Weighted clusters for the spin-1/2 XXZ model on a modulated diamond lattice, J = (0.3, 0.5, 1, 0.8), Δ = −0.5

Spins 1/2 sit on an infinite diamond lattice with a periodic pattern of couplings. Its 3D cell has six sites (A1, A2, B1, B2, C1, C2), and B1(−1,0,0) is B1 shifted by (−1,0,0) cells. Each cell's twelve bonds form four symmetry classes:
class 1, J₁ = 0.3: A1–B1, A1–B1(−1,0,0), A2–B2, A2–B2(−1,0,0) (making chains)
class 2, J₂ = 0.5: A1–C1, A1–C1(0,−1,0), A2–C2, A2–C2(0,1,0) (making chains)
class 3, J₃ = 1: B1–B2, B1–B2(0,−1,0) (making chains)
class 4, J₄ = 0.8: C1–C2(0,0,−1), C1–C2(−1,0,−1) (making chains)
H = Σ J (SˣᵢSˣⱼ + SʸᵢSʸⱼ + Δ SᶻᵢSᶻⱼ) counts each bond once, with Δ = −0.5 and ħ = 1. Bound the ground-state energy per site, e.

Bounds are rounded outwards (lower ones down, upper ones up). Unless stated otherwise, gaps and percentages come from the printed numbers.

Let t₁, t₂, t₃, t₄ be the means of ⟨SˣSˣ + SʸSʸ⟩ over each class and z₁, z₂, z₃, z₄ those of ⟨SᶻSᶻ⟩ over each class. Then e = 0.2 t₁ + (1/3)t₂ + (1/3)t₃ + (4/15)t₄ − 0.1 z₁ − (1/6)z₂ − (1/6)z₃ − (2/15)z₄. One bond splits by its total Sᶻ, with levels −0.1125, 0.1875, −0.0375 in class 1; −0.1875, 0.3125, −0.0625 in class 2; −0.375, 0.625, −0.125 in class 3; −0.3, 0.5, −0.1 in class 4. Term by term, e ≥ −(2/3) × 0.1125 − (2/3) × 0.1875 − (1/3) × 0.375 − (1/3) × 0.3 = −0.4250.

Any state bounds e from above. These repeat a unit along the given cell vectors, perhaps with commuting or disjoint gates on top, so that interval arithmetic can evaluate them on the infinite lattice.
optimized unit | repeated by | e ≤
six unentangled spins | (1,0,0) (0,1,0) (0,0,1) | −0.2833
six spins with 12 commuting gates exp(−iθSᶻSᶻ), one a bond, in local axes | (1,0,0) (0,1,0) (0,0,1) | −0.2904
one 16-site and one 8-site cluster | (2,0,0) (1,−2,0) (0,1,1) | −0.2893
one 16-site and one 8-site cluster joined by four 4-site and one 3-site gate | (2,0,0) (1,−2,0) (0,1,1) | −0.2910

For Anderson's cluster bound, spread one cell's total couplings, 1.2 for t₁, 2 for t₂, 2 for t₃, 1.6 for t₄, −0.6 for z₁, −1 for z₂, −1 for z₃ and −0.8 for z₄, over the matching terms in a cluster, to make an operator W. Averaged over its symmetry copies, ⟨W⟩ = 6e in the ground state, so e ≥ λ/6 for its lowest eigenvalue λ. The weights can be tuned, and other terms added with weights that cancel over equivalent places, since neither changes that average. These are five of 38 clusters tried with tuned weights, each the best trade-off of bound and simplicity in its size range, except IV, picked as a weaker contrast:
I, a hexagon with three of its twelve neighbours: A1, B1, B2, B1(0,1,0), A1(0,1,0), C1, A2, C2(0,0,−1), C2(−1,0,−1)
II, B1 with its four neighbours and six further sites: B1, A1, A1(1,0,0), B2, B2(0,−1,0), C1, C1(1,0,0), C1(0,−1,0), C1(1,−1,0), C2(0,0,−1), C2(0,−1,−1)
III, a hexagon with five of its twelve neighbours and one further site: A1, B1, A1(1,0,0), C1(1,0,0), C2(0,0,−1), C1, A2(0,−1,−1), B2, A1(0,1,0), A1(1,1,0), B1(0,1,0), B2(0,−1,0)
IV, a hexagon with two of its twelve neighbours and four further sites: A1, C1, C2(0,0,−1), A2(0,−1,−1), C2(0,−1,−1), C1(0,−1,0), B1, B2(−1,−1,−1), B2, B2(0,−1,0), B1(−1,0,−1), B1(−1,−1,−1)
V, B1 with its four neighbours and nine further sites: B1, A1, A1(1,0,0), C1, C1(1,0,0), C1(0,−1,0), C1(1,−1,0), C2(0,0,−1), C2(0,−1,−1), A2(0,−1,−1), B2, B2(0,−1,0), B1(0,1,0), B1(0,−1,0)

The table has certified lower bounds on e, with the number of free weights in brackets. The gap is from a row's best bound to the best trial state's energy, relative to that energy's magnitude, 0.2910.
cluster | sites | bonds by class | equal weights | tuned weights | added pair terms | gap | seconds
I | 9 | 3+2+2+2 | −0.3088 | −0.3087 (4) | −0.3073 (10) | 5.6% | 0.3
II | 11 | 2+4+2+4 | −0.3069 | none free | −0.3061 (2) | 5.2% | 0.4
III | 12 | 4+5+3+2 | −0.3059 | −0.3047 (10) | −0.3037 (32) | 4.4% | 2
IV | 12 | 2+4+4+2 | −0.3109 | none free | none free | 6.8% | 0.3
V | 14 | 2+6+4+4 | −0.3068 | −0.3032 (4) | −0.3017 (14) | 3.7% | 9
On V, tuned weights close 23% of the gap from −0.3068 and added pair terms 9.5%. The 11 sites of II beat the 12 of IV by 0.0048.

Number the sites of III from 1 to 12. Each row's terms share its weight evenly.
for | terms | equal weight | mean in a ground state of that W | tuned weight
t₁ | 1–2, 2–3 | 0.6 | −0.264 | 1.23
t₁ | 9–11, 10–11 | 0.6 | −0.279 | −0.03
t₂ | 1–6, 3–4 | 0.8 | −0.290 | 1.45
t₂ | 4–10, 6–9 | 0.8 | −0.291 | 0.3
t₂ | 5–7 | 0.4 | −0.296 | 0.25
t₃ | 2–8 | 2/3 | −0.288 | 1.25
t₃ | 2–12 | 2/3 | −0.332 | 0.05
t₃ | 8–11 | 2/3 | −0.323 | 0.7
t₄ | 4–5, 5–6 | 1.6 | −0.299 | 1.6
z₁ | 1–2, 2–3 | −0.3 | −0.027 | −0.71
z₁ | 9–11, 10–11 | −0.3 | −0.040 | 0.11
z₂ | 1–6, 3–4 | −0.4 | −0.047 | −1
z₂ | 4–10, 6–9 | −0.4 | −0.047 | 0.05
z₂ | 5–7 | −0.2 | −0.050 | −0.05
z₃ | 2–8 | −1/3 | −0.048 | −0.82
z₃ | 2–12 | −1/3 | −0.083 | 0.38
z₃ | 8–11 | −1/3 | −0.076 | −0.56
z₄ | 4–5, 5–6 | −0.8 | −0.056 | −0.8
Equal weights let t₃ be −0.332 on 2–12 but −0.288 on the equivalent 2–8. Tuning gives these two terms the weights 0.050 and 1.3, and both means become −0.305 in a mixture of the tuned W's lowest states. For total Sᶻ = 0, 1, 2, 3, 4, W's lowest levels are −1.8281, −1.8139, −1.7643, −1.6623, −1.4867, and no other sector goes below the least of them. With these rounded weights, interval Cholesky factorization proves W ≥ −1.8282, so e ≥ −0.3047.

That optimum still tells apart operators that the lattice makes equivalent. Added terms equalize the sets (a), (b) and (c) in turn, each the best of up to four tried, using five of the 22 further free weights.
set | added terms | mean just before its turn | weight
(a) | SˣSˣ + SʸSʸ on 1–8, 3–8 | 0.264 | 0.1
(a) | SˣSˣ + SʸSʸ on 1–12, 3–12 | 0.266 | 0.119
(a) | SˣSˣ + SʸSʸ on 8–9, 8–10 | 0.249 | −0.219
(b) | SˣSˣ + SʸSʸ on 2–11 | 0.267 | −0.106
(b) | SˣSˣ + SʸSʸ on 8–12 | 0.282 | 0.106
(c) | SˣSˣ + SʸSʸ on 1–5, 3–5 | 0.259 | −0.187
(c) | SˣSˣ + SʸSʸ on 4–7, 6–7 | 0.269 | 0.261
(c) | SˣSˣ + SʸSʸ on 5–9, 5–10 | 0.259 | −0.074
The 18 earlier weights are now 1.227, −0.027, 0.694, 0.573, 0.733, 1.689, 0.377, −0.066, 1.6, −0.698, 0.098, −0.263, −0.266, −0.471, −1.303, 0.048, 0.255, −0.8. With this rounding, W ≥ −1.8245, so e ≥ −0.3041, a gain of 0.0006. With unrounded weights, the three steps bring 41%, 22% and 37% of the gain. The table's −0.3037 comes from a separate certificate, with all 32 free weights tuned to seven decimals.

The best lower bound is the table's entry for V with added pair terms, whose certificate isn't printed. So −0.3017 ≤ e ≤ −0.2910, which is 0.0077 to 0.0184 below the unentangled state's −0.2833. Quantum Monte Carlo on 1536 sites at temperature 1/40 gives an uncertified −0.2922 ± 0.0001, 89% of the way from the lower bound to the upper.
uncertified mean | optimum of cluster V | best trial state | difference × coefficient in e
t₁ | −0.2630 | −0.2412 | 0.0044
t₂ | −0.2876 | −0.2658 | 0.0073
t₃ | −0.2985 | −0.2871 | 0.0038
t₄ | −0.2939 | −0.2737 | 0.0054
z₁ | −0.0236 | −0.0020 | −0.0022
z₂ | −0.0439 | −0.0206 | −0.0039
z₃ | −0.0524 | −0.0416 | −0.0018
z₄ | −0.0472 | −0.0292 | −0.0024
The last column adds up to 0.0106, which differs from cluster V's gap of 0.0107 owing to rounding.

Retuning cluster III, without added terms, at other values of Δ gives these bounds, beside some of its uncertified means:
Δ | e ≥ | z₁ | z₂ | z₃ | z₄
−1.1 | −0.3117 | 0.25 | 0.25 | 0.25 | 0.25
−0.9 | −0.2864 | −0.02 | −0.03 | −0.03 | −0.03
−0.7 | −0.2944 | −0.03 | −0.04 | −0.05 | −0.05
−0.3 | −0.3169 | −0.03 | −0.05 | −0.07 | −0.07
−0.1 | −0.3309 | −0.04 | −0.06 | −0.08 | −0.07
0.3 | −0.3636 | −0.04 | −0.08 | −0.09 | −0.09
Used as a trial state at another Δ, the original ground state has energy e + (0.2 z₁ + (1/3)z₂ + (1/3)z₃ + (4/15)z₄)(Δ + 0.5), which can't be below that row's bound. Since e ≤ −0.2910, Δ = 0.3 gives 0.2 z₁ + (1/3)z₂ + (1/3)z₃ + (4/15)z₄ ≥ (−0.3636 + 0.2910)/0.8 ≥ −0.091 and Δ = −0.9 gives 0.2 z₁ + (1/3)z₂ + (1/3)z₃ + (4/15)z₄ ≤ (−0.2864 + 0.2910)/(−0.4) ≤ −0.011.